Lattice gas on the hcp lattice, with a hard core, V₃ and V₄′

The infinite hcp lattice consists of the integer points (x, y, z) with x − y ≡ 0 mod 3 for even z and x − y ≡ 1 mod 3 for odd z, with metric R² = x² + xy + y² + 2z². Each site has an occupation n = 0 or 1, and H = Σ V nᵢnⱼ, counting each pair once, with couplings labelled by symmetry class. No two particles may form a pair of class 1, 1′ or 2.

class | R² | example | pairs per site
1 | 3 | (0,0,0) to (1,1,0), Δz = 0 | 3
1′ | 3 | (0,0,0) to (1,0,1), Δz = ±1 | 3
2 | 6 | (0,0,0) to (0,2,1) | 3
3 | 8 | (0,0,0) to (0,0,2) | 1
4′ | 9 | (0,0,0) to (3,0,0), Δz = 0 | 3

Bound the least energy per site E₀ at each density θ from 0 to close packing, for (V₃, V₄′) = (6, 1).

With spatial averages θ = ⟨n⟩ and P = ⟨nᵢnⱼ⟩, the energy per site is E = V₃P₃ + 3V₄′P₄′. An inequality that holds in every state of a small cluster can be averaged over all the cluster's symmetry images. That makes it a linear constraint on these moments in any configuration, periodic or not. Below, a, b, c, … are the values on a cluster's sites, in order, and brackets give the classes of their pairs. Coexisting domains of two structures attain the chord between their points (θ, E). Kanamori's method proves a chord to be E₀ by writing E minus the chord as a sum of nonnegative terms.

For (6, 1), E = 6P₃ + 3P₄′. A search of periodic cells suggests these structures, with moments (θ, P₃, P₄′):
I: the empty lattice; (0, 0, 0); E = 0
II: particles only at (0,0,0), with periods (1,1,2), (1,1,−2), (−2,4,0) (8-site cell, space group Fmm2); (1/8, 0, 0); E = 0
III: particles only where 2x − z ≡ 0 mod 7 (14-site cell, space group C2/c); (1/7, 0, 1/21); E = 1/7
IV: particles only where 2x − z ≡ 1 mod 6 (6-site cell, space group R32); (1/6, 0, 1/6); E = 1/2

Chord I–II is exact, as E = 6P₃ + 3P₄′ ≥ 0.
On the 26-site cluster a (2,−1,0), b (0,0,0), c (3,0,0), d (1,1,0), e (−1,2,0), f (2,2,0), g (0,3,0), k (2,−2,1), l (0,−1,1), m (3,−1,1), o (1,0,1), p (4,0,1), r (−1,1,1), s (2,1,1), t (0,2,1), u (3,2,1), v (−2,3,1), w (1,3,1), β (−1,4,1), γ (2,−1,2), ζ (0,0,2), η (3,0,2), κ (1,1,2), ξ (−1,2,2), π (2,2,2), ρ (0,3,2), add these lines, whose means follow the arrows:
  −(k + l + p + u + v + β) − 2(a + b + c + e + f + g + m + r + w + γ + ζ + η + ξ + π + ρ) − 4(d + κ) − 6(o + s + t) → −62θ
  3(aγ + bζ + cη + dκ + eξ + fπ + gρ) → 21P₃
  ae + af + bc + bg + cg + ef + ks + lt + op + ov + sβ + tu + γξ + γπ + ζη + ζρ + ηρ + ξπ → 18P₄′
  ap + bv + ck + el + fβ + gu + kη + lξ + pγ + uρ + vζ + βπ − (ar + bm + cw + ew + fm + gr + mζ + mπ + rγ + rρ + wη + wξ) → 0, in a further class 4, with R² = 9
  2(aη + bξ + cγ + eζ + fρ + gπ) − 2(aζ + bγ + cπ + eρ + fη + gξ) → 0, in a further class 5, with R² = 11
Over 1,744 allowed states the least sum is −8, so L₁ = 8 − 62θ + 21P₃ + 18P₄′ ≥ 0.
On a cluster of 26 sites, optimized weights (not listed), checked on all 1,744 allowed states, give L₂ = 9 − 70θ + 27P₃ + 33P₄′ ≥ 0.
Chord II–III is not proved: E − (8θ − 135/131) = (9/131)L₁ + (7/131)L₂ + (408/131)P₃ ≥ 0 falls 4/131 short, at moments (17/131, 0, 1/393) for which no structure was found.
On the 14-site cluster a (1,0,−1), b (2,1,−1), c (0,2,−1), d (1,3,−1), e (0,0,0), f (3,0,0), g (1,1,0), k (−1,2,0), l (2,2,0), m (0,3,0), o (1,0,1), p (2,1,1), r (0,2,1), s (1,3,1), add:
  −2(f + k) − 3(c + r) − 4(d + g + l + m + s) → −30θ
  4ds + 2(bp + cr) → 8P₃
  2(fm + kl) + ad + os → 6P₄′
  2(df + dk + fs + ks) + cf + fr − 2(bk + kp) − 3(be + ep) → 0, in class 4
  3(bs + cs + dp + dr) − (ar + br + co + cp) − 4(ap + bo) → 0, in class 5
Over 85 allowed states the least sum is −4, so L₃ = 2 − 15θ + 4P₃ + 3P₄′ ≥ 0.
Chord III–IV is exact, as E − (15θ − 2) = L₃ + 2P₃ ≥ 0.
On the regular octahedron a (0,0,0), b (1,1,0), c (−1,2,0), d (1,0,1), e (−1,1,1), f (0,2,1) [all pairs excluded], only one particle fits, so L₄ = 1 − 6θ ≥ 0.
Also 1/6 − θ = (1/6)L₄, so IV is close-packed.

A linear program at fixed θ also bounds E₀, starting from the range that the one-site moment leaves each term alone (Fréchet's inequalities). The table gives its bound at the θ of II, III and IV as larger clusters are admitted, and the worst gap there, relative to |E| = 1/2 of IV.

θ | 1/8 | 1/7 | 1/6 | gap
each term alone (Fréchet) | 0 | 0 | 0 | 100%
plus L on ≤ 6 sites | 0 | 0 | 0 | 100%
plus L on ≤ 14 sites | 0 | 1/7 | 1/2 | 0
plus L on ≤ 26 sites | 0 | 1/7 | 1/2 | 0

The searches whose results were kept took 0.7 s, with candidate clusters and inequalities already listed.